Frustrating spins 2 on a square with coupled diagonals

All 4 sites have spin s = 2. H = Σ J Sᵢ·Sⱼ over 6 bonds:
J = 3 on 2–3, 3–4
J = 2 on 1–3
J = x on 1–2, 1–4, 2–4
As x rises from 0, bound the first point x* at which the ground state's total spin changes.

Bounds are rounded outwards (lower ones down, upper ones up), and the intercepts and slopes of the states' lines are rounded up. Percentages come from the printed bounds.

Write H = A + xB. For x ≤ 0, Lieb–Mattis applies to the sublattices {1,2,4} and {3}, of spins 3×2 = 6 and 2, so S = 4. Let E be the lowest energy with S = 4, and F that of the other 8 sectors. Certified diagonalization (<0.1 s) gives, at x = 0:
S | multiplets | energy ≥ | slope ⟨B⟩ ≤
0 | 5 | −22.001 | −5.999
1 | 12 | −25.001 | −3.142
2 | 16 | −28.853 | 0.861
3 | 17 | −33.063 | 5.898
4 | 15 | −37.470 | 11.947
5 | 10 | −24.243 | 11.908
6 | 6 | −8.280 | 11.898
7 | 3 | 10.455 | 11.927
The one sector left out has energy ≥ 31.999.

Split B into solvable pieces, with S(…) summing spins:
  0.5 S(1,2,4)² ≥ 0
Subtract the squares' s(s+1) terms, 1.5×6 = 9. So B ≥ −9. By Weyl, F ≥ −33.063 − 9x while E's state at x = 0 gives E ≤ −37.469 + 11.947x, so x* ≥ 4.406/20.947 ≥ 0.210.

E and F are concave, so they lie above their chords and below their states' lines ⟨A⟩ + x⟨B⟩. The spin holds while one of E's lines is under F's chords, and has changed once one of F's lines is under E's chords. A coarse scan first finds the spin changed at x = 1, so start there.
x = 1: E ≥ −25.559 with line −37.411 + 11.854x, and F ≥ −28.237 (S = 1) with line −24.854 − 3.381x.
  −37.469 + 11.947x minus F's chord is −4.406 at 0 and 2.715 at 1, so x* ≥ 1×4.406/7.121 ≥ 0.61.
  S = 3's line from x = 0, −33.062 + 5.898x, minus E's chord is 4.408 at 0 and −1.605 at 1, so x* ≤ 1×4.408/6.013 ≤ 0.74.
x = 0.7: E ≥ −29.122 with line −37.45 + 11.898x, and F ≥ −28.962 (S = 3) with line −33.024 + 5.805x.
  [0, 0.7] is safe: at worst, at 0.7, −29.121 < −28.962.
  −37.45 + 11.898x minus F's chord is −0.1594 at 0.7 and 2.685 at 1, so x* ≥ 0.7 + 0.3×0.1594/2.8444 ≥ 0.7168.
  −33.024 + 5.805x minus E's chord is 0.1615 at 0.7 and −1.66 at 1, so x* ≤ 0.7 + 0.3×0.1615/1.8215 ≤ 0.7266.
x = 0.73: E ≥ −28.765 with line −37.4476 + 11.8942x, and F ≥ −28.7879 (S = 3) with line −33.02 + 5.7976x.
  −37.4476 + 11.8942x minus F's chord is −0.15966 at 0.7 and 0.023066 at 0.73, so x* ≥ 0.7 + 0.03×0.15966/0.182726 ≥ 0.7262.
  −33.02 + 5.7976x minus E's chord is 0.16032 at 0.7 and −0.022752 at 0.73, so x* ≤ 0.7 + 0.03×0.16032/0.183072 ≤ 0.7263.

So 0.7262 ≤ x* ≤ 0.7263. The width is 0.014% of the lower end, and Weyl's bound reached 29% of that end. To first order in x, S = 3 would cross at (−33.063 + 37.47)/(11.947 − 5.898) ≈ 0.729. Classical spins start to cant near 0.750. Further diagonalization finds a ground state with S = 3 at x = 0.728; S = 1 at x = 1; S = 0 at x = 2, 3 and 4; S = 1 at x = 6 and 10; S = 2 at x = 20.